Ground-state bootstrap of coupled anharmonic modes

On the whole of ℝ², with ħ = 1, H = 0.125p_x² + 0.5p_y² + V and
  V = −2x² + 0.5x⁴ + y² + 0.1y⁴ + x²y² + 0.1y³.
Bound the ground energy E₀ on both sides.

Bounds, including derived ones, are rounded outwards (lower ones down, upper ones up). Widths, growth factors and percentages come from the printed numbers.

The ground state is invariant under x → −x. The partial derivatives of V are
  V_x = 2x³ + 2xy² − 4x
  V_y = 2x²y + 0.4y³ + 0.3y² + 2y
Stationarity, ⟨[H, O]⟩ = 0, gives
  O = xp_x: ⟨p_x²⟩ = 8⟨x⁴⟩ + 8⟨x²y²⟩ − 16⟨x²⟩
  O = yp_y: ⟨p_y²⟩ = 2⟨x²y²⟩ + 0.4⟨y⁴⟩ + 0.3⟨y³⟩ + 2⟨y²⟩
  O = p_y: 2⟨x²y⟩ + 0.4⟨y³⟩ + 0.3⟨y²⟩ + 2⟨y⟩ = 0
So E₀ = ⟨ε⟩, with ε = 1.5x⁴ + 3x²y² + 0.3y⁴ + 0.25y³ − 4x² + 2y².

Every state has ⟨O†O⟩ ≥ 0, and the ground state also has ⟨O†[H, O]⟩ ≥ 0, as O cannot lower its energy. For O = ∂_x + W, with a polynomial W, these are ⟨P⟩ ≥ 0 and ⟨N⟩ ≥ 0, where
  P = 4xV_x + W² − W_x, N = ½V_xx − 2WV_x + 0.125W_x² + 0.5W_y², and likewise in the other variables, with their own ⟨p²⟩ from above as the first term of P.

From below:
  O = ∂_x + 0.25x − 1.2xy: P₁ = 8x⁴ + 9.44x²y² − 0.6x²y − 15.9375x² + 1.2y − 0.25
  O = ∂_y − 0.04 + 1.9y + 0.03x² + 0.05y²: P₂ = 0.0009x⁴ + 2.003x²y² + 0.4025y⁴ + 0.114x²y + 0.49y³ − 0.0024x² + 5.606y² − 0.252y − 1.8984
  ε − 0.125P₁ − 0.5P₂ = 0.49955x⁴ + 0.8185x²y² + 0.09875y⁴ + 0.018x²y + 0.005y³ − 2.0066125x² − 0.803y² − 0.024y + 0.98045
This equals −1.06 + 0.39x²y² + vᵀGv, where the positive pivots of G's Gaussian elimination show that it is a sum of squares:
  v = (y², x², y, 1), G = [0.09875, 0.21425, 0.0025, −0.43; 0.21425, 0.49955, 0.009, −1.00330625; 0.0025, 0.009, 0.057, −0.012; −0.43, −1.00330625, −0.012, 2.04045], pivots ≈ 0.099, 0.035, 0.057, 0.025
Hence E₀ ≥ −1.06.

From above:
  O = ∂_x + 1.5x: N₃ = −6x⁴ − 6x²y² + 15x² + y² − 1.71875
  O = ∂_y + 1.9y: N₄ = −7.6x²y² − 1.52y⁴ − 1.14y³ + x² − 7y² + 0.3y + 2.805
  −ε − 0.254N₃ − 0.289N₄ + 0.008V_y = 0.024x⁴ + 0.7204x²y² + 0.13928y⁴ + 0.016x²y + 0.08266y³ − 0.099x² − 0.2286y² − 0.0707y − 0.3740825
This equals −0.52 + 0.62x²y² + vᵀGv:
  v = (y², x², y, 1), G = [0.13928, 0.0502, 0.04133, −0.13; 0.0502, 0.024, 0.008, −0.0495; 0.04133, 0.008, 0.0314, −0.03535; −0.13, −0.0495, −0.03535, 0.1459175], pivots ≈ 0.14, 0.0059, 0.011, 0.023
Hence E₀ ≤ 0.52.

Give weight 1 to x and y and weight 2 to each momentum. Both conditions, for all O up to a total weight, and stationarity, for products of two such O, form a semidefinite program in the moments. Its least and greatest ⟨H⟩ bound E₀, and its duals are checked exactly. The width between the bounds is relative to the zero-point energy, E₀ − min V ≈ 1.83.

constraints | free moments | lower | upper | width | seconds
⟨V⟩ with position moments only | 8 | −2.0001 | none | — | 0.02
weight 2, without ⟨O†[H, O]⟩ ≥ 0 | 7 | −1.02 | none | — | 0.02
weight 2 (8 operators) | 10 | −1.02 | 0.47 | 0.81 | 0.04
weight 3 (16 operators) | 20 | −0.246 | 0.33 | 0.31 | 0.08
weight 4 (30 operators) | 30 | −0.1790 | −0.077 | 0.056 | 0.2
weight 5 (50 operators) | 48 | −0.17388 | −0.161 | 0.0070 | 0.7
weight 6 (80 operators) | 65 | −0.1735343 | −0.1688 | 0.0026 | 2
weight 7 (120 operators) | 93 | −0.17352770 | −0.1735203 | 4.0×10⁻⁶ | 11
weight 8 (175 operators) | 119 | −0.17352768 | −0.17352767 | 5.5×10⁻⁹ | 48

Trial states give E₀ ≤ −0.162 (Hartree product) and E₀ ≤ −0.17352767 (44 oscillator states a variable). The bootstrap's upper bound passes the first at weight 6.

With constraints left out at weight 6, each bound's distance from the opposite end of the best interval, [−0.17352768, −0.17352767], grows by the factor in brackets:

restriction | lower | upper
no product of two momenta | −0.17414 (×92) | −0.126 (×10)
⟨O†O⟩ only without momenta | −0.173547 (×2.9) | −0.1667 (×1.4)
⟨O†[H, O]⟩ ≥ 0 only to weight 5, stationarity kept | −0.17388 (×53) | −0.161 (×2.6)
⟨O†O⟩ only to weight 5 | −0.173546 (×2.8) | −0.1669 (×1.4)
no O of weight 6 acts on x | −0.17387 (×52) | −0.162 (×2.4)

The same constraints bound other means. The further columns are uncertified.

mean of | certified at weight 6 | a loose optimum at weight 2, without ⟨O†[H, O]⟩ ≥ 0 | Hartree product state
y | [−0.01363, −0.01338] | −0.014 | −0.012
x² | [1.531, 1.554] | 1.89 | 1.54
y² | [0.2217, 0.2229] | 0.26 | 0.22
x²y² | [0.3191, 0.3231] | 0.00092 | 0.33
x⁴ | [3.005, 3.060] | 3.80 | 3.01
p_x² | [2.08, 2.22] | 0.14 | 2.13

The covariance of x² and y² is in [−0.028, −0.016], so they are anticorrelated. A Gaussian with variances 0.1 and 0.21, centred at (1.2, −0.01), gives E₀ ≤ −0.1421, above the best upper bound by 1.7% of the zero-point energy. The harmonic approximation min V + ½Σω, with min V ≈ −2 and ω ≈ 1.41, 2.45, gives −0.07, which is provably too high.